A parabolic quantum dot with Dresselhaus coupling in a magnetic field

An electron in the continuum plane has H = ½π² + 18r² + (1/3)(σ_xπ_x − σ_yπ_y) + σ_z, with π = p + 1.75(−y, x) for a field B = 3.5, Pauli matrices σ and ħ = m = e = 1. Enclose E, the lowest level with J = L_z − σ_z/2 = −3/2.

Bounds, including intermediate ones, are rounded outwards (lower ones down, upper ones up). Relative gaps and percentages come from the printed numbers.

The Fock–Darwin frequencies are Ω = √(36 + 3.0625) = 6.25 and Ω ± B/2 = 8 and 4.5. With n₊ and n₋ circular quanta, L_z = n₊ − n₋ and the energy is 6.25 + 8n₊ + 4.5n₋ + σ_z. The coupling raises n₊ while turning ↓ to ↑, with the squared element (1/3·8)²(n₊ + 1)/6.25 = (256/225)(n₊ + 1), and raises n₋ while turning ↑ to ↓, with 0.36(n₋ + 1). The sector is a chain with energies aᵢ and bonds bᵢ from i to i + 1:
i | n₊, n₋, spin | aᵢ | bᵢ²
0 | 0, 1, ↑ | 11.75 | 0.72
1 | 0, 2, ↓ | 14.25 | 256/225
2 | 1, 2, ↑ | 24.25 | 1.08
3 | 1, 3, ↓ | 26.75 | 512/225
4 | 2, 3, ↑ | 36.75 | 1.44
5 | 2, 4, ↓ | 39.25 | 256/75

Read as a gauge field, the coupling costs 1/9, and the diamagnetic inequality gives H ≥ 6 − 1/9 − 1 = 44/9. Completing a square on each mode instead leaves 6.25 − 1 − 32/225 for ↓ and 6.25 + 1 − 0.08 for ↑, so H ≥ 4597/900.

Cutting the chain gives upper bounds. For lower bounds, Cauchy–Schwarz trades each bond b of the tail for shifts −w and −b²/w of its two sites. If the tail then stays above ε, there are at most as many levels below ε as negative pivots dᵢ = aᵢ − ε − bᵢ²/dᵢ₊₁.

Keep 3 sites, with w alternating between 0.072 and 0.092 from b₂ on. Site 3 becomes 26.75 − 0.092 − 1.08/0.072 ≥ 11.658000, and site 4 becomes 36.75 − 0.072 − (512/225)/0.092 ≥ 11.943700. Every two sites these rise by 7.5 and 0.13. At ε = 11.481256:
  d₂ = 12.768744 − 0.072 ≈ 12.696744
  d₁ = 2.768744 − (256/225)/12.696744 ≈ 2.679132224
  d₀ = 0.268744 − 0.72/2.679132224 ≈ 0.00000027
With no negative pivots, E ≥ 11.481256. The plain cut at ε = 11.481303 has
  d₂ = 12.768697
  d₁ = 2.768697 − (256/225)/12.7687 ≈ 2.6795902
  d₀ = 0.268697 − 0.72/2.6795902 ≈ −0.00000080
With one negative pivot, E ≤ 11.481303.

Keep 4 sites, with w alternating between 0.092 and 0.053 from b₃ on. Site 4 becomes 36.75 − 0.053 − (512/225)/0.092 ≥ 11.96270048, and site 5 becomes 39.25 − 0.092 − 1.44/0.053 ≥ 11.98818867. Every two sites these rise by 0.13 and 5.7. At ε = 11.48125677:
  d₃ = 15.26874323 − 0.092 ≈ 15.17674
  d₂ = 12.76874323 − 1.08/15.17674 ≈ 12.6975817
  d₁ = 2.76874323 − (256/225)/12.6975817 ≈ 2.679137366
  d₀ = 0.26874323 − 0.72/2.679137366 ≈ 0.000000011
With no negative pivots, E ≥ 11.48125677. The plain cut at ε = 11.48125706 has
  d₃ = 15.26874294
  d₂ = 12.76874294 − 1.08/15.269 ≈ 12.69801
  d₁ = 2.76874294 − (256/225)/12.69801 ≈ 2.6791401
  d₀ = 0.26874294 − 0.72/2.6791401 ≈ −0.0000000048
With one negative pivot, E ≤ 11.48125706.

In exact arithmetic, with gaps relative to the oscillator energy 6.25:
sites | first w | lower | upper | relative gap | seconds
1 | 0.27 | 11.47 | 11.76 | 0.046 | 0.04
2 | 0.092 | 11.4810 | 11.4893 | 0.0013 | 0.04
3 | 0.072 | 11.481256 | 11.481303 | 7.5e-6 | 0.04
4 | 0.092 | 11.48125677 | 11.48125706 | 4.6e-8 | 0.04

The eigenstate's weights on sites 0 to 3 are about 0.9082, 0.0911, 6.4e-4 and 3.0e-6 (uncertified). They give ⟨σ_z⟩ ≈ 0.818. Second-order perturbation theory from site 0 gives 11.75 − 0.72/2.5 ≈ 11.4620, which is below the best lower bound by 0.31% of 6.25.

The lowest level at six values of J:
J | without the coupling | lower | upper
3/2 | 13.25 | 13.02678 | 13.02679
1/2 | 5.25 | 5.13717 | 5.13718
−1/2 | 7.25 | 7.10886 | 7.10887
−3/2 | 11.75 | 11.48125 | 11.48126
−5/2 | 16.25 | 15.86389 | 15.86390
−7/2 | 20.75 | 20.25464 | 20.25465
Of these, J = 1/2 is the lowest. Any other J has n₊ ≥ 2 or n₋ ≥ 4, so its quanta carry at least 16. Completing squares with a share 0.1 of that energy absorbs the coupling, and leaves at least 6.25 + 0.9·16 + min(−1 − (32/225)/0.1, 1 − 0.08/0.1) ≥ 18.227, so J = 1/2 is the ground state.